Anticommutation bounds for the Kitaev model in a field on a 7-site fragment of the body-centred cubic lattice

With Pauli matrices X, Y, Z on 7 sites, H is the sum of
−3XᵢXⱼ on i–j = 2–3, 4–5
−YᵢYⱼ on i–j = 1–2, 3–5, 4–6
−ZᵢZⱼ on i–j = 2–4, 3–6, 5–7
−Zᵢ on every site
Bound its lowest eigenvalue E₀.

Bounds, including those on the stars' eigenvalues, are rounded outwards (lower ones down, upper ones up). Percentages come from the printed bounds.

The 15 terms alone give E₀ ≥ −2×3 − 13×1 = −19. If strings P anticommute in pairs, (Σ cP)² = Σ c². Split H into such groups, and add up their minima:
  −3X₂X₃ − Y₃Y₅ − Z₃ ≥ −√11
  −3X₄X₅ − Y₄Y₆ − Z₂Z₄ ≥ −√11
  −Y₁Y₂ − Z₁ ≥ −√2
  the 7 terms left, one by one, ≥ −7
So E₀ ≥ −2×√11 − √2 − 7×1 ≥ −15.048.

Halving some terms between two groups does better:
  −1.5X₂X₃ − 0.5Y₁Y₂ − Z₂ ≥ −√3.5
  −1.5X₂X₃ − 0.5Y₃Y₅ − Z₃ ≥ −√3.5
  −1.5X₄X₅ − 0.5Y₃Y₅ − Z₅ ≥ −√3.5
  −1.5X₄X₅ − 0.5Y₄Y₆ − Z₄ ≥ −√3.5
  −0.5Y₁Y₂ − Z₁ ≥ −√1.25
  −0.5Y₄Y₆ − Z₃Z₆ ≥ −√1.25
  the 4 terms left, one by one, ≥ −4
So E₀ ≥ −4×√3.5 − 2×√1.25 − 4×1 ≥ −13.720.

Or split H into stars, each with the field on a site and half of each of its bonds. Their lowest eigenvalues are at least −1.119 for {1}, −2.18 for {2,3,4,5}, −1.582 for {6} and −1.5 for {7}, so E₀ ≥ −12.921.

From above, take a stabilizer state with Z₁ = Z₂ = Z₃ = Z₄ = Z₅ = Z₆ = Z₇ = +1. Then Z₂Z₄ = Z₂·Z₄ = +1, Z₃Z₆ = Z₃·Z₆ = +1 and Z₅Z₇ = Z₅·Z₇ = +1. The other 5 terms average 0, as each anticommutes with one of these (X₂X₃ with Z₂, X₄X₅ with Z₄, Y₁Y₂ with Z₁, Y₃Y₅ with Z₃, Y₄Y₆ with Z₄). So E₀ ≤ −10×1 = −10.

Diagonalization certifies −12.38417 ≤ E₀ ≤ −12.38416. Relative to that upper bound, the groups are 11% off, the stars 4.3% and the stabilizer state 19%. A moment bound minimizes ⟨H⟩ requiring only ⟨O†O⟩ ≥ 0, for O in the span of 1 and:
  the 21 single Paulis (58 moments after symmetry): E₀ ≥ −13.625, 10% off
  the 15 terms, knowing only which anticommute (Lovász): E₀ ≥ −12.640, 2.1% off
  the terms, with their true products (88 moments): E₀ ≥ −12.474, 0.73% off
  + all strings on a site or bond (389 moments, 0.1 s): E₀ ≥ −12.38433, 0.0014% off
  + products of touching terms (483 moments, 0.2 s): E₀ ≥ −12.38419, <0.001% off
  + products of any two terms (972 moments, 0.8 s): E₀ ≥ −12.38417, <0.001% off

Uncertified means of each type of term:
term | Lovász | last relaxation | a ground state
XX | 0.629 | 0.603 | 0.603
YY | 0.273 | 0.219 | 0.219
ZZ | 0.739 | 0.710 | 0.710
Z | 0.832 | 0.854 | 0.854